Searching for the best lower bound from a fixed number of operators: 3 electrons in 4 orbitals of the radical BC=[C]C=O with its B–H7 bond stretched to 1.80 Å

The radical C₃H₄BO (SMILES BC=[C]C=O, with its heavy atoms numbered from the left), with its B–H7 bond stretched from 1.17 to 1.80 Å. We keep 3 electrons in 4 localized ROHF/6-31G* orbitals of the doublet, and freeze the other 32. Filled in the mean field: 1 = σ(B–H7). Half filled: 2 = p(C3) − p(O). Empty: 3 = p(B), 4 = σ*(B–H7).

Let a_p and b_p remove an up and a down electron from orbital p, and E_pq = a_p†a_q + b_p†b_q. Then H = Σ h_pq E_pq + ½ Σ (pq|rs) (E_pq E_rs − δ_qr E_ps) is defined by these rounded integrals, with h_pq = h_qp and (pq|rs) = (qp|rs) = (rs|pq). Any others are set to zero. That can drop small repulsion integrals. With that and the rounding, this H is only a model of the active space. Energies are in millihartree.
h11 = −1073, h22 = −680, h33 = −710, h44 = −714, h12 = 3, h13 = 1, h14 = 16, h23 = −3, h24 = −29
(11|11) = 498, (11|22) = 146, (11|33) = 333, (11|44) = 485, (22|22) = 435, (22|33) = 199, (22|44) = 162, (33|33) = 470, (33|44) = 377, (44|44) = 514
(12|12) = 3, (13|13) = 22, (14|14) = 143, (23|23) = 2, (24|24) = 4, (34|34) = 26
(11|12) = −20, (11|14) = −40, (11|24) = 20, (22|12) = 17, (22|14) = 23, (22|23) = −3, (22|24) = −21, (33|14) = 95, (33|23) = 2, (33|24) = 3, (44|12) = −17, (44|14) = −17, (44|23) = 2, (44|24) = 19
(12|14) = 11, (12|24) = −2, (13|23) = 3, (13|34) = 22, (14|24) = −9, (23|34) = 3

E₀ is the lowest energy of this finite-basis H for N↑ = 2 up and N↓ = 1 down electrons. Write u_p = a_p†a_p and d_p = b_p†b_p for the occupations. ⟨H⟩ is linear in the moments, the expectation values of normal-ordered products, which make up the reduced density matrices (RDMs). As H is real, we can take the state to be real, so that a product and its adjoint have the same moment. Minimizing ⟨H⟩ over all values of the moments that meet a chosen set of necessary conditions is a semidefinite program, and gives a lower bound (the variational 2-RDM method, or bootstrap).

The N-representability conditions that we impose are:
- Sum rules: ⟨(N↑ − 2)X⟩ = ⟨(N↓ − 1)X⟩ = 0, where X is 1, a_p†a_q or b_p†b_q.
- Box bounds: a product of occupations has a moment between 0 and 1, and any other moment is within ±0.5.
- ⟨A†A⟩ ≥ 0 for each single operator A that is a product of one or two creators or annihilators.
- The square O†O has ⟨O†O⟩ ≥ 0 for every real combination O of the operators in a chosen basis, so that their moment matrix ⟨A†B⟩ is positive semidefinite. It has a block for each way of changing N↑ and N↓: a†a (with b†b and 1), a†b, b†a, aa, ba, bb, a†a†, a†b†, b†b†, a, b, a† and b†. Complete blocks give the P (pair), Q (hole pair) and G (particle–hole) conditions.

This H is small enough to diagonalize, so we do that first. To make a trial state, we take the main kets of the exact lowest state, and optimize and round their amplitudes. This trial state, which we don't normalize, gives an upper bound. In its kets, pq creates the singlet pair a_p†b_q† + a_q†b_p†, pp creates a_p†b_p†, and a lone p creates a_p†.
ψ = 50|11 2⟩ − 9|44 2⟩ + |22 4⟩ − |33 2⟩ − |44 1⟩
Its energy is U ≈ −2065.709, and its correlation energy, counted from its first ket, is 27. The orbitals hold 1.94, 1.00, 0.00 and 0.06 electrons. By the gap we mean U minus the lower bound, and by a gain or loss a rise or fall of the lower bound. We also solve with complete blocks beforehand, and use that bound and E₀ to judge our progress and decide when to stop.

We start with the operators that come nearest to annihilating ψ, those whose ⟨A†A⟩ in ψ is under 0.2 times its average over all states with this number and spin:
Block a†a: all but the constant, u1, u2, a3†a1, a3†a2, a4†a1, a4†a2, d1, b2†b1, b3†b1 and b4†b1
Block a†b: all but a1†b4, a3†b1, a3†b4 and a4†b1
Block b†a: all but b2†a1, b2†a2, b3†a1, b3†a2, b4†a1 and b4†a2
Block aa: all but a2a1
Block ba: all but b1a1, b1a2, b4a2 and b4a4
Block a†a†: all but a3†a4†
Block a†b†: all but a3†b2†, a3†b3†, a3†b4†, a4†b2†, a4†b3† and a4†b4†
Block b†b†: b1†b2†, b1†b3†, b1†b4†
Block a: a3, a4
Block b: all but b1
Block a†: a1†, a2†
Block b†: b1†
The bound is then −2236.0.

We may add 10 operators, and want the smallest gap. We first choose them greedily. At each step we look for single operators or small groups that would rule out the current minimizer, and shortlist them, mainly by cheap estimates that use ψ. We try each candidate by solving again, and keep the one that raises the bound most per operator. Those that we show or work through are picked afterwards: the winner, and a sample that favours large gains and violations. Choices are made before rounding, and ties or very near ties are broken arbitrarily. Gains, losses and computed bounds follow from the rounded gaps, so a very small gain or loss shows as zero. Moments, matrix entries, weights and other diagnostics are each rounded from unrounded values, so they can disagree in the last digits, or show as zero when small. Numbers are computed in floating point unless they are called proved. Proved bounds are rounded outwards, and the windows between them come from the printed numbers, as do percentages. By the minimizer we mean the optimal moments, taken near their analytic centre if they aren't unique.

The dual solution is a certificate: it writes ⟨H⟩ as the bound plus nonnegative terms, such as weighted squares. A term's slack is its value in ψ, so the slacks add up to the gap and show where the bound, or ψ, falls short. In a tight certificate, an operator's square can therefore have a large weight only if the operator nearly annihilates ψ. A certificate's split into squares isn't unique, so squares that we quote in different places can come from different splits.

Step 1. The gap is 170.3. We try 43 candidates, and show 7.
Slack in each block or other part of the certificate, leaving out any that rounds to zero: box bounds 151, single operators 9, a†a 6, b†a 1, a†b† 3.
Terms with most slack, taking at most one from each block: 286(0.5 + ⟨a1†b1†b4a4⟩) has 93; 44(0.5 + ⟨a1†b1†b3a3⟩) has 21.
(a) The minimizer has ⟨u1b1†b4⟩ = 0.5 (0.00 in ψ; coefficient −80 in ⟨H⟩, counting every term with this moment) and ⟨a1†a4⟩ = −0.5 (0.00 in ψ; coefficient 32 in ⟨H⟩). For A = a1†b1†, B = a1†b4† and C = a4†b4†,
⟨A†A⟩ = 1 − ⟨u1⟩ − ⟨d1⟩ + ⟨u1d1⟩ = 0
⟨A†B⟩ = −⟨b1†b4⟩ + ⟨u1b1†b4⟩ = 0, ⟨B†B⟩ = 1 − ⟨u1⟩ − ⟨d4⟩ + ⟨u1d4⟩ = 0
⟨A†C⟩ = ⟨a1†b1†b4a4⟩ = −0.5, ⟨B†C⟩ = −⟨a1†a4⟩ + ⟨d4a1†a4⟩ = 0.5, ⟨C†C⟩ = 1 − ⟨u4⟩ − ⟨d4⟩ + ⟨u4d4⟩ = 1
So O = A − B + 0.7C has ⟨O†O⟩ = −0.91, against 0.26 in ψ.
Adding a4†b4† would constrain ⟨a1†b1†b4a4⟩, ⟨a2†b1†b4a4⟩, ⟨a1†a4⟩ and ⟨b1†b4⟩, whose box-bound terms have slack 93 + 9 + 0 + 0 = 102. It gains 118.4.
(b) The minimizer has ⟨a2†b1†b4a4⟩ = 0.5 (0.02 in ψ; coefficient −18 in ⟨H⟩), ⟨a1†b1†b4a4⟩ = −0.5 (−0.17 in ψ; coefficient 286 in ⟨H⟩), ⟨u4⟩ = 0, ⟨d1⟩ = 1, ⟨u1u4⟩ = 0, ⟨u2u4⟩ = 0, ⟨d1d4⟩ = 0 and ⟨u4a1†a2⟩ = 0. For O = a1†a4 − a2†a4 + 0.7 b4†b1,
⟨O†O⟩ = [⟨u4⟩ − ⟨u1u4⟩] + [⟨u4⟩ − ⟨u2u4⟩] + 0.49[⟨d1⟩ − ⟨d1d4⟩] + 2⟨u4a1†a2⟩ + 1.4⟨a1†b1†b4a4⟩ − 1.4⟨a2†b1†b4a4⟩ = 0.00 + 0.00 + 0.49 + 0.00 − 0.70 − 0.70 = −0.91, against 0.24 in ψ.
Adding b4†b1 would constrain ⟨a1†b1†b4a4⟩, ⟨a2†b1†b4a4⟩, ⟨b1†b3⟩ and ⟨b1†b4⟩, whose box-bound terms have slack 93 + 9 + 0 + 0 = 102. It gains 96.1.
Gains from other candidates: a4†a1 → 97.6; a3†b1 → 29.2; a4†b1 → 24.7; b1a1 → 35.6; b3†b4† → 2.0.
We keep a4†b4†, which puts a pair into σ*(B–H7). To see why a1†b1† and a4†b4† go together, note that a1†b1†|44 2⟩ = a4†b4†|11 2⟩. These kets have amplitudes −9 and 50 in ψ, so they cancel in a1†b1† + 0.18 a4†b4†. Its square averages to 0.00079 in ψ, against 0.032 for a1†b1† alone. The new certificate has a4†b4† in the square of a1†b1† + 0.25 a4†b4† − 0.06 a2†b1† − 0.05 a1†b2† + …, with weight 574, and its cross terms with a4†b4† supply all of the coefficient 286 of ⟨a1†b1†b4a4⟩ in ⟨H⟩.

Step 2. The gap is 51.9. We try 45 candidates, and show 9.
Slack by part: box bounds 43, single operators 1, a†a 4, b†a 1, a†b† 3.
(a) The minimizer has ⟨a1†a3⟩ = −0.5 (0.00 in ψ; coefficient 2 in ⟨H⟩), ⟨b1†b3⟩ = −0.5 (0.00 in ψ; coefficient 2 in ⟨H⟩), ⟨u3⟩ = 0.05, ⟨d3⟩ = 0.02, ⟨u1u3⟩ = 0.02, ⟨d1d3⟩ = 0 and ⟨a1†b3†b1a3⟩ = 0.00. For O = a1†a3 + b1†b3 + 0.7,
⟨O†O⟩ = [⟨u3⟩ − ⟨u1u3⟩] + [⟨d3⟩ − ⟨d1d3⟩] + 0.49 + 2⟨a1†b3†b1a3⟩ + 1.4⟨a1†a3⟩ + 1.4⟨b1†b3⟩ = 0.03 + 0.02 + 0.49 + 0.00 − 0.70 − 0.70 = −0.86, against 0.49 in ψ.
Adding the constant would constrain ⟨a1†a3⟩ and ⟨b1†b3⟩, whose box-bound terms have slack 1 + 1 = 2. It gains 4.5.
(b) The minimizer has ⟨d1⟩ = 0.93. For O = d3 + 0.4 b3†b1,
⟨O†O⟩ = ⟨d3⟩ + 0.16[⟨d1⟩ − ⟨d1d3⟩] + 0.8⟨b1†b3⟩ = 0.02 + 0.15 − 0.40 = −0.23, against 0.16 in ψ.
Adding b3†b1 would constrain ⟨a1†b1†b3a3⟩, ⟨a2†b1†b3a3⟩ and ⟨b1†b3⟩, whose box-bound terms have slack 21 + 3 + 1 = 25. It gains 15.9.
(c) The minimizer has ⟨a2†b1†b3a3⟩ = −0.5 (0.00 in ψ; coefficient 6 in ⟨H⟩), ⟨d1a1†a3⟩ = −0.50 (0.00 in ψ; coefficient 0 in ⟨H⟩), ⟨u1d1⟩ = 0.93, ⟨u2d3⟩ = 0.02, ⟨u3d1⟩ = 0.01 and ⟨a1†b3†b1a2⟩ = 0. For O = a1†b1 + a2†b3 − 0.8 a3†b1,
⟨O†O⟩ = [⟨d1⟩ − ⟨u1d1⟩] + [⟨d3⟩ − ⟨u2d3⟩] + 0.64[⟨d1⟩ − ⟨u3d1⟩] − 2⟨a1†b3†b1a2⟩ + 1.6⟨d1a1†a3⟩ + 1.6⟨a2†b1†b3a3⟩ = 0.00 + 0.00 + 0.59 + 0.00 − 0.80 − 0.80 = −1.01, against 0.62 in ψ.
Adding a3†b1 would constrain ⟨a1†b1†b3a3⟩, ⟨a2†b1†b3a3⟩, ⟨d1a2†a3⟩ and ⟨b1†b3⟩, whose box-bound terms have slack 21 + 3 + 2 + 1 = 27. It gains 25.0.
Gains from other candidates: u2 → 4.4; u2, a3†a1 and d1 → 19.2; b4†a1 → 2.1; b1a1 → 30.8; a3†b3† → 27.7; a4†b2† → 12.4.
We keep b1a1, which takes a pair from σ(B–H7).

Step 3. The gap is 21.11. We try 36 candidates.
Slack by part: box bounds 9.4, single operators 1.4, a†a 3.9, a†b 0.1, ba 3.3, a†b† 3.0.
The off-diagonal moments that lower the minimizer's energy most, relative to ψ, are ⟨a1†b1†b4a4⟩ = −0.23 (−0.17 in ψ; coefficient 286 in ⟨H⟩), ⟨a1†b1†b3a3⟩ = −0.10 (−0.02 in ψ; coefficient 44 in ⟨H⟩) and ⟨a2†a3⟩ = 0.5 (0.00 in ψ; coefficient −6 in ⟨H⟩).
As a check, we then solve for each operator not yet in block a†a, with these gains: the constant → 2.20; u1 → 2.19; u2 → 2.22; a3†a1 → 2.66; a3†a2 → 5.03; a4†a1 → 6.36; a4†a2 → 4.08; d1 → 2.20; b2†b1 → 2.03; b3†b1 → 2.36; b4†b1 → 3.60.
And for each not yet in block a†b: a1†b4 → 0.79; a3†b1 → 5.81; a3†b4 → 0.71; a4†b1 → 2.68.
And for each not yet in block b†a: b2†a1 → 0.00; b2†a2 → 3.84; b3†a1 → 0.00; b3†a2 → 4.23; b4†a1 → 0.95; b4†a2 → 2.05.
And for each not yet in block aa: a2a1 → 2.33.
And for each not yet in block ba: b1a2 → 7.53; b4a2 → 0.74; b4a4 → 12.05.
And for each not yet in block a†a†: a3†a4† → 2.33.
And for each not yet in block a†b†: a3†b2† → 2.85; a3†b3† → 6.11; a3†b4† → 2.04; a4†b2† → 3.60; a4†b3† → 0.00.
And for each not yet in block a: a1 → 0.00; a2 → 1.62.
And for each not yet in block a†: a3† → 1.92; a4† → 0.00.
The best of these is also the best of our candidates. We keep b4a4, which takes a pair from σ*(B–H7). Note that b4a4|44 2⟩ = b1a1|11 2⟩. These kets have amplitudes −9 and 50 in ψ, so they cancel in b4a4 + 0.18 b1a1. Its square averages to 0.00039 in ψ, against 0.032 for b4a4 alone. The new certificate has b4a4 in the square of b4a4 + 0.19 b1a1 + 0.13 b3a3 + 0.09 b2a4 + …, with weight 582, and its cross terms with b4a4 supply 224 of the coefficient 286 of ⟨a1†b1†b4a4⟩ in ⟨H⟩.

Step 4. The gap is 9.06. We try 33 candidates, and show 10.
Terms with most slack: 6.0(0.5 − ⟨u1a2†a3⟩) has 3.0; 6.0(0.5 + ⟨a2†b1†b3a3⟩) has 3.0; 4.0(0.5 − ⟨a2†b1†b2a4⟩) has 2.0.
(a) The minimizer has ⟨a2†b1†b3a3⟩ = −0.5 (0.00 in ψ; coefficient 6 in ⟨H⟩), ⟨a2†b1†b2a4⟩ = 0.5 (0.00 in ψ; coefficient −4 in ⟨H⟩), ⟨u2d1⟩ = 0.96, ⟨u3d3⟩ = 0.00, ⟨u4d2⟩ = 0.00 and ⟨a3†b3†b2a4⟩ = 0.00. For O = b3a3 − b2a4 + 0.7 b1a2,
⟨O†O⟩ = ⟨u3d3⟩ + ⟨u4d2⟩ + 0.49⟨u2d1⟩ − 2⟨a3†b3†b2a4⟩ + 1.4⟨a2†b1†b3a3⟩ − 1.4⟨a2†b1†b2a4⟩ = 0.00 + 0.00 + 0.47 + 0.00 − 0.70 − 0.70 = −0.93, against 0.47 in ψ.
Adding b1a2 would constrain ⟨a2†b1†b3a3⟩ and ⟨a2†b1†b2a4⟩, whose box-bound terms have slack 3.0 + 2.0 = 5.0. It gains 8.28.
(b) The minimizer has ⟨a2†a3⟩ = 0.50 (0.00 in ψ; coefficient −6 in ⟨H⟩), ⟨u2⟩ = 1.00, ⟨u3⟩ = 0.00, ⟨d3⟩ = 0.00, ⟨u2d3⟩ = 0.00 and ⟨d3a2†a3⟩ = 0. For O = a2†b3† + 0.4 a3†b3†,
⟨O†O⟩ = [1 − ⟨u2⟩ − ⟨d3⟩ + ⟨u2d3⟩] + 0.16[1 − ⟨u3⟩ − ⟨d3⟩ + ⟨u3d3⟩] + 0.8[⟨d3a2†a3⟩ − ⟨a2†a3⟩] = 0.00 + 0.16 − 0.40 = −0.24, against 0.16 in ψ.
Adding a3†b3† would constrain ⟨a2†b1†b3a3⟩, whose box-bound term has slack 3.0. It gains 5.80.
(c) The minimizer has ⟨d1a2†a3⟩ = 0.50 (0.00 in ψ; coefficient 0 in ⟨H⟩), ⟨d1⟩ = 0.96 and ⟨u3d1⟩ = 0.00. For O = a2†b1 + 0.4 a3†b1,
⟨O†O⟩ = [⟨d1⟩ − ⟨u2d1⟩] + 0.16[⟨d1⟩ − ⟨u3d1⟩] − 0.8⟨d1a2†a3⟩ = 0.00 + 0.15 − 0.40 = −0.25, against 0.15 in ψ.
Adding a3†b1 would constrain ⟨a2†b1†b3a3⟩, whose box-bound term has slack 3.0. It gains 5.92.
Gains from other candidates: u1 → 2.76; a3†a1 → 2.98; a4†a2 → 4.75; b2†b1 → 1.88; b2†a2 → 4.22; b3†a2 → 5.67; a2a1 → 2.77.
We keep b1a2, which takes a pair from σ(B–H7) and p(C3) − p(O).

Step 5. The gap is 0.778. We try 28 candidates, and show 8.
Terms with most slack: the square of b2a4 − 0.79 b4a1 + 0.7 b1a3 − 0.69 b4a4 + … with weight 63 has 0.25; the square of a1†b4† − 0.8 a1†b1† + 0.66 a2†b2† + 0.31 a4†b1† + … with weight 104 has 0.14.
(a) The minimizer has ⟨d1a2†a3⟩ = 0.041 (0.00 in ψ; coefficient 0 in ⟨H⟩), ⟨d1⟩ = 0.9647, ⟨u2d1⟩ = 0.9646 and ⟨u3d1⟩ = 0.00. For O = a2†b1 + 0.04 a3†b1,
⟨O†O⟩ = [⟨d1⟩ − ⟨u2d1⟩] + 0.0016[⟨d1⟩ − ⟨u3d1⟩] − 0.08⟨d1a2†a3⟩ = 0.00010 + 0.00154 − 0.00328 = −0.00164, against 0.0015 in ψ.
Adding a3†b1 gains 0.163.
(b) The minimizer has ⟨u1d2⟩ = 0.00222 (0.0000 in ψ), ⟨u4d2⟩ = 0.00223 (0.0004 in ψ), ⟨u2u4⟩ = 0.0335 (0.0317 in ψ), ⟨u1⟩ = 0.9659, ⟨u2⟩ = 0.9968, ⟨u4⟩ = 0.0344, ⟨d2⟩ = 0.00228, ⟨u1u2⟩ = 0.9631, ⟨u1u4⟩ = 0.0005 and ⟨u2d2⟩ = 0.00006. For O = d2 − 0.7 u4 − 0.6 u1 + 0.6 u2,
⟨O†O⟩ = ⟨d2⟩ + 0.49⟨u4⟩ + 0.36⟨u1⟩ + 0.36⟨u2⟩ − 1.4⟨u4d2⟩ − 1.2⟨u1d2⟩ + 1.2⟨u2d2⟩ + 0.84⟨u1u4⟩ − 0.84⟨u2u4⟩ − 0.72⟨u1u2⟩ = 0.72571 (diagonal) − 0.72687 (cross terms) = −0.00116, against 0.0014 in ψ.
Adding u1 and u2 gains 0.302, and separately they gain 0.007 and 0.007.
(c) The minimizer has ⟨u1d2⟩ = 0.0022 (0.0000 in ψ) and ⟨b2†b4⟩ = 0.008 (0.003 in ψ; coefficient −58 in ⟨H⟩). For A = a1†b2 and B = a1†b4,
⟨A†A⟩ = ⟨d2⟩ − ⟨u1d2⟩ = 0.0001
⟨A†B⟩ = ⟨b2†b4⟩ − ⟨u1b2†b4⟩ = 0.0079, ⟨B†B⟩ = ⟨d4⟩ − ⟨u1d4⟩ = 0.032
So O = A − 0.2B has ⟨O†O⟩ = −0.0018, against 0.00025 in ψ.
Adding a1†b4 gains 0.407.
Gains from other candidates: a3†a2 → 0.007; b3†b1 → 0.044; a3†b4 → 0.015; b4a2 → 0.391; a3†b3† → 0.107.
We keep a1†b4, which moves an electron from σ*(B–H7) to σ(B–H7) and flips its spin.

With 5 operators added, the bound is −2066.080 and the gap is 0.371. We stop here, because the gap is already small enough. From now on we allow only 5 operators, instead of 10.

Later choices can make earlier ones redundant, so we next try swaps. We take out each of the added operators in turn, try up to 20 likely others in its place, and list the best of them. For up to seven rounds we make the best swap, unless it gains very little. After the first round, a table may show only the best swap and a random sample of the others.

Swap 1. The gap is 0.371.
Slack by part: a†a 0.045, a†b 0.088, aa 0.003, ba 0.212, a†a† 0.003, a†b† 0.020.
Terms with most slack: the square of b4a4 + 0.84 b3a3 − 0.54 b1a3 + 0.21 b2a2 + … with weight 179 has 0.15; the square of a4†b4 + 0.36 a1†b2 − 0.22 a3†b2 − 0.14 a1†b1 + … with weight 262 has 0.06.
take out | gap without it | put in | gap then
a1†b4 | 0.778 | a4†b1 | 0.373
b1a1 | 41.9 | a3†b3† | 19.67
b1a2 | 8.75 | a3†b1 | 2.768
b4a4 | 12.92 | a4†b1 | 5.87
a4†b4† | 0.401 | a3†b1 | 0.286
Without a4†b4†, the minimizer has ⟨d1a2†a3⟩ = 0.024 (0.000 in ψ; coefficient 0 in ⟨H⟩) and ⟨a1†b1†b3a3⟩ = −0.026 (−0.019 in ψ; coefficient 44 in ⟨H⟩). For A = a1†b3, B = a2†b1 and C = a3†b1,
⟨A†A⟩ = ⟨d3⟩ − ⟨u1d3⟩ = 0.0001
⟨A†B⟩ = −⟨a1†b1†b3a2⟩ = 0, ⟨B†B⟩ = ⟨d1⟩ − ⟨u2d1⟩ = 0.0001
⟨A†C⟩ = −⟨a1†b1†b3a3⟩ = 0.026, ⟨B†C⟩ = −⟨d1a2†a3⟩ = −0.024, ⟨C†C⟩ = ⟨d1⟩ − ⟨u3d1⟩ = 0.97
So O = A − 0.9B − 0.05C has ⟨O†O⟩ = −0.0022, against 0.00087 in ψ.
We swap a4†b4† for a3†b1.

Swap 2. The gap is 0.286.
take out | gap without it | put in | gap then
a1†b4 | 0.723 | a4†b1 | 0.352
a3†b1 | 0.401 | a4†b1 | 0.314
b1a1 | 130.2 | a4†b1 | 7.29
b1a2 | 11.17 | a4†b1 | 0.264
b4a4 | 126.6 | a4†b1 | 5.28
Without b1a2, the minimizer has ⟨a2†b1†b2a4⟩ = 0.5 (0.00 in ψ; coefficient −4 in ⟨H⟩) and ⟨a2†b1†b4a4⟩ = 0.5 (0.02 in ψ; coefficient −18 in ⟨H⟩). For A = a2†b2, B = a2†b4 and C = a4†b1,
⟨A†A⟩ = ⟨d2⟩ − ⟨u2d2⟩ = 0.00
⟨A†B⟩ = ⟨b2†b4⟩ − ⟨u2b2†b4⟩ = 0.00, ⟨B†B⟩ = ⟨d4⟩ − ⟨u2d4⟩ = 0.00
⟨A†C⟩ = −⟨a2†b1†b2a4⟩ = −0.5, ⟨B†C⟩ = −⟨a2†b1†b4a4⟩ = −0.5, ⟨C†C⟩ = ⟨d1⟩ − ⟨u4d1⟩ = 0.97
So O = A + B + 0.7C has ⟨O†O⟩ = −0.92, against 0.45 in ψ.
We swap b1a2 for a4†b1.

Swap 3. The gap is 0.264.
Terms with most slack: the square of b4a1 − 0.72 b2a2 + 0.58 b1a4 − 0.27 b4a4 + … with weight 286 has 0.10; the square of a2†b1 − 0.56 a2†b3 − 0.32 a1†b1 + 0.17 a2†b4 + … with weight 163 has 0.08.
take out | gap without it | put in | gap then
a1†b4 | 1.400 | b1a2 | 0.352
a3†b1 | 6.31 | b1a2 | 0.314
a4†b1 | 11.17 | b1a2 | 0.286
b1a1 | 7.41 | b4†b1 | 1.547
b4a4 | 5.52 | b4†b1 | 1.118
These swaps would gain very little, if anything, so we stop.

A greedy search favours the blocks that it has already opened. So for each block that lacks more than 4 operators at the start, we also try filling it first, and using the others only once it stops gaining. In both stages we undo any last steps that gain little per operator. These are the operators picked, with the gap after each:
Block a†a first: a4†a1 → 72.7; b4†b1 → 35.3; a3†a1 → 13.96; b2†b1 → 8.72; a3†a2 → 5.74.
Block b†a first: b4†a1 → 113.1; b3†a1 → 93.5; b4†a2 → 82.5; b2†a1 → 71.9; b3†a2 → 68.8.
Block bb first: we find no operator or small group in it that is worth adding.
Block a†b† first: a4†b4† → 51.9; a3†b3† → 24.24; a4†b2† → 11.60; a4†a1 → 5.85; b4†b1 → 2.951.
We also try a beam search, with a tighter shortlist. It extends each basis by only its most promising candidates, and keeps the best four such bases of each size, counting those with equal gaps as one. It ends with the same operators as the greedy search.

We can also work downwards, by completing blocks and then repeatedly dropping the new operators that the certificate needs least, until few enough are left:
blocks completed | new operators | gap with them all | left after pruning | gap
all | 50 | 0.193 | a1†b4, a3†b1, a4†b1, b1a1, b4a4 | 0.264
We also try completing block a†a, block b†a, block bb or block a†b†, but even that doesn't beat the greedy choice, so we don't prune them.

The best choice that we kept is a1†b4, a3†b1, a4†b1, b1a1 and b4a4, with a gap of 0.264 against the greedy 0.371. It has 3 operators in common with the greedy choice.

Completing every block, which gives all of P, Q and G, would leave a gap of 0.193. Adding the T1 and T2 conditions as well, ⟨O†O + OO†⟩ ≥ 0 for every cubic O, would leave 0.193.

The sum-of-squares certificate for the conditions that we chose, rounded to rational numbers and verified in exact arithmetic, proves E₀ ≥ −2065.973. These are some of its main squares:
weight | operator | slack
658 | a1†b4 − 0.18 a4†b1 + 0.16 a1†b1 − 0.05 a1†b3 + … | 0.001
498 | a1†b3 − 0.12 a1†b1 − 0.1 a4†b3 + 0.1 a2†b3 + … | 0.003
433 | a1†b2 − 0.63 a2†b4 − 0.16 a4†b2 − 0.09 a2†b2 + … | 0.001
231 | b3a3 + 0.28 b1a3 + 0.18 b2a2 − 0.16 b2a1 + … | 0.006
149 | b1a4 − 0.57 b4a4 + 0.35 b3a4 − 0.11 b1a1 + … | 0.027
74 | b4a4 + 0.66 b3a4 − 0.27 b1a3 − 0.23 b3a2 + … | 0.030
Note that a1†b4|44 2⟩ = −a4†b1|11 2⟩. These kets have amplitudes −9 and 50 in ψ, so they cancel in a1†b4 − 0.18 a4†b1. Its square averages to 0 in ψ, against 0.031 for a1†b4 alone.
Since a1†b3 takes an electron from the nearly empty p(B), it nearly annihilates ψ, and its square averages to only 0.0004 there.
Since a1†b2 puts an electron into the nearly full σ(B–H7), it nearly annihilates ψ, and its square averages to only 0.0004 there.

With the trial state, we have proved −2065.973 ≤ E₀ ≤ −2065.708, a window of 0.265, or 1.0% of ψ's correlation energy. Our earlier diagonalization gave E₀ ≈ −2065.901, so the lower bound is off by 0.072 and the upper by 0.193.